Testing the largest local energy for a quadratic-plus-quartic potential on the half-line

(a) A particle on the half-line x > 0, with ψ(0) = 0, has H = −d²/dx² + V with V = x⁴/4 − x² (ħ²/2m = 1). E₀ is its lowest energy. Writing ψ = xf(x) makes f a radial function in 3 dimensions, with ∇²f = f″ + 2f′/x and weight x². Let φ > 0 stand for f and have −φ′/φ = W, where W = x²/2. Prove or refute the claim E₀ ≤ sup Hφ/φ.
(b) As in (a), with V = x⁴ − x² and W = x².
(c) As in (a), with V = 9x⁴ − x² and W = 4x² + x.

Bounds are rounded outwards (lower ones down, upper ones up). Gaps and percentages come from the rounded numbers as printed.

(a) The local energy is U = Hφ/φ = V + div W − W², where div W = W′ + 2W/x. Here
  div W = 2x and W² = x⁴/4
  U = 2x − x²
  1 − U = x² − 2x + 1 = (x − 1)² ≥ 0
so sup U ≤ 1. As φ = e^(−x³/6) decays, its energy is an average of U, and the claim is true.

The other half of Barta's inequality, E₀ ≥ inf U, holds for any other W too, and needs no decay. With W = kx² + bx + a, U = (1/4 − k²)x⁴ − 2bkx³ − (2ak + b² + 1)x² + (4k − 2ab)x + 3b − a² + 2a/x, and inf U is largest near a = 0.172, b = −0.256 and k = 0.500. For W = x²/2 − x/4 + 1/6,
  div W = 2x − 3/4 + 1/(3x) and W² = x⁴/4 − x³/4 + 11x²/48 − x/12 + 1/36
  U = x³/4 − 59x²/48 + 25x/12 − 7/9 + 1/(3x)
  x(U − 1087/1728) = x⁴/4 − 59x³/48 + 25x²/12 − 2431x/1728 + 1/3 = (1/4)(x² − 59x/24 + 9/8)² + (23/2304)(x − 83/69)² + 37/14904 ≥ 0
so E₀ ≥ 1087/1728 > 0.629.

Upper bound. Take f = (1 + 3x²/4)χ with χ = e^(−5x²/8), so that f′/χ = x/4 − 15x³/16. Averaging over the normalized χ², ⟨xⁿ⁺²⟩/⟨xⁿ⟩ = 2(n + 3)/5, so ⟨x²⟩ = 6/5, ⟨x⁴⟩ = 12/5, ⟨x⁶⟩ = 168/25 and ⟨x⁸⟩ = 3024/125. Then
  norm = ⟨9x⁴/16 + 3x²/2 + 1⟩ = 27/20 + 9/5 + 1 = 83/20
  kinetic = ⟨225x⁶/256 − 15x⁴/32 + x²/16⟩ = 189/32 − 9/8 + 3/40 = 777/160
  potential = ⟨9x⁸/64 − 3x⁶/16 − 5x⁴/4 − x²⟩ = 1701/500 − 63/50 − 3 − 6/5 = −1029/500
and E₀ ≤ (777/160 − 1029/500)/(83/20) = 11193/16600 < 0.675.

So 0.629 ≤ E₀ ≤ 0.675, a gap of 2.8% of the zero-point energy (1.66). Numerically (uncertified) E₀ ≈ 0.6614. On the same scale the lower bound misses it by 2.0%, and the upper bounds 1.000 and 0.675 by 20% and 0.82%.

(b) Here
  div W = 4x and W² = x⁴
  U = 4x − x²
  4 − U = x² − 4x + 4 = (x − 2)² ≥ 0
so sup U ≤ 4. As φ = e^(−x³/3) decays, its energy is an average of U, and the claim is true.

With W = kx² + bx + a, U = (1 − k²)x⁴ − 2bkx³ − (2ak + b² + 1)x² + (4k − 2ab)x + 3b − a² + 2a/x, and inf U is largest near a = 0.211, b = 0.266 and k = 0.815. For W = 41x²/50 + x/4 + 11/50,
  div W = 82x/25 + 3/4 + 11/(25x) and W² = 1681x⁴/2500 + 41x³/100 + 4233x²/10000 + 11x/100 + 121/2500
  U = 819x⁴/2500 − 41x³/100 − 14233x²/10000 + 317x/100 + 877/1250 + 11/(25x)
  x(U − 277/100) = 819x⁵/2500 − 41x⁴/100 − 14233x³/10000 + 317x²/100 − 5171x/2500 + 11/25 = (x − 4/3)²[(819/2500)x(x − 1/2)² + (125307/160000)(x − 370/663)² + 1269/353600] + 257x⁴/32000 + 11x³/8000 ≥ 0
so E₀ ≥ 277/100 = 2.77.

Upper bound. The state f = e^(−ax²/2) has ⟨xⁿ⁺²⟩/⟨xⁿ⟩ = (n + 3)/(2a), and kinetic energy 3a/2. So ⟨H⟩ = 3a/2 + 15/(4a²) − 3/(2a), which has a minimum near a = 1.52, and a = 3/2 gives E₀ ≤ 9/4 + 5/3 − 1 = 35/12 < 2.917.

So 2.770 ≤ E₀ ≤ 2.917, a gap of 4.8% of the zero-point energy (3.08). Numerically (uncertified) E₀ ≈ 2.8345. On the same scale the lower bound misses it by 2.1%, and the upper bounds 4.000 and 2.917 by 38% and 2.7%.

(c) Here
  div W = 16x + 3 and W² = 16x⁴ + 8x³ + x²
  U = −7x⁴ − 8x³ − 2x² + 16x + 3
  47/5 − U = 7x⁴ + 8x³ + 2x² − 16x + 32/5 = (x − 1/2)²(7x² + 15x + 1/4) + 15(x − 13/20)² ≥ 0
so sup U ≤ 47/5 = 9.4. As φ = e^(−4x³/3 − x²/2) decays, its energy is an average of U, and the claim is true.

With W = kx² + bx + a, U = (9 − k²)x⁴ − 2bkx³ − (2ak + b² + 1)x² + (4k − 2ab)x + 3b − a² + 2a/x, and inf U is largest near a = 0.251, b = 1.28 and k = 2.15. For W = 21x²/10 + 13x/10 + 1/4,
  div W = 42x/5 + 39/10 + 1/(2x) and W² = 441x⁴/100 + 273x³/50 + 137x²/50 + 13x/20 + 1/16
  U = 459x⁴/100 − 273x³/50 − 187x²/50 + 31x/4 + 307/80 + 1/(2x)
  x(U − 22/3) = 459x⁵/100 − 273x⁴/50 − 187x³/50 + 31x²/4 − 839x/240 + 1/2 = (x − 5/6)²[(x − 1/3)²(459x/100 + 2889/650) + (6534/8125)(x − 35/66)²] + 3x⁴/2500 + 53x³/2000 ≥ 0
so E₀ ≥ 22/3 > 7.333.

Upper bound. The state f = e^(−ax²/2) has ⟨xⁿ⁺²⟩/⟨xⁿ⟩ = (n + 3)/(2a), and kinetic energy 3a/2. So ⟨H⟩ = 3a/2 + 135/(4a²) − 3/(2a), which has a minimum near a = 3.46, and a = 7/2 gives E₀ ≤ 21/4 + 135/49 − 3/7 = 1485/196 < 7.577.

So 7.333 ≤ E₀ ≤ 7.577, a gap of 3.3% of the zero-point energy (7.49). Numerically (uncertified) E₀ ≈ 7.4637. On the same scale the lower bound misses it by 1.7%, and the upper bounds 9.400 and 7.577 by 26% and 1.5%.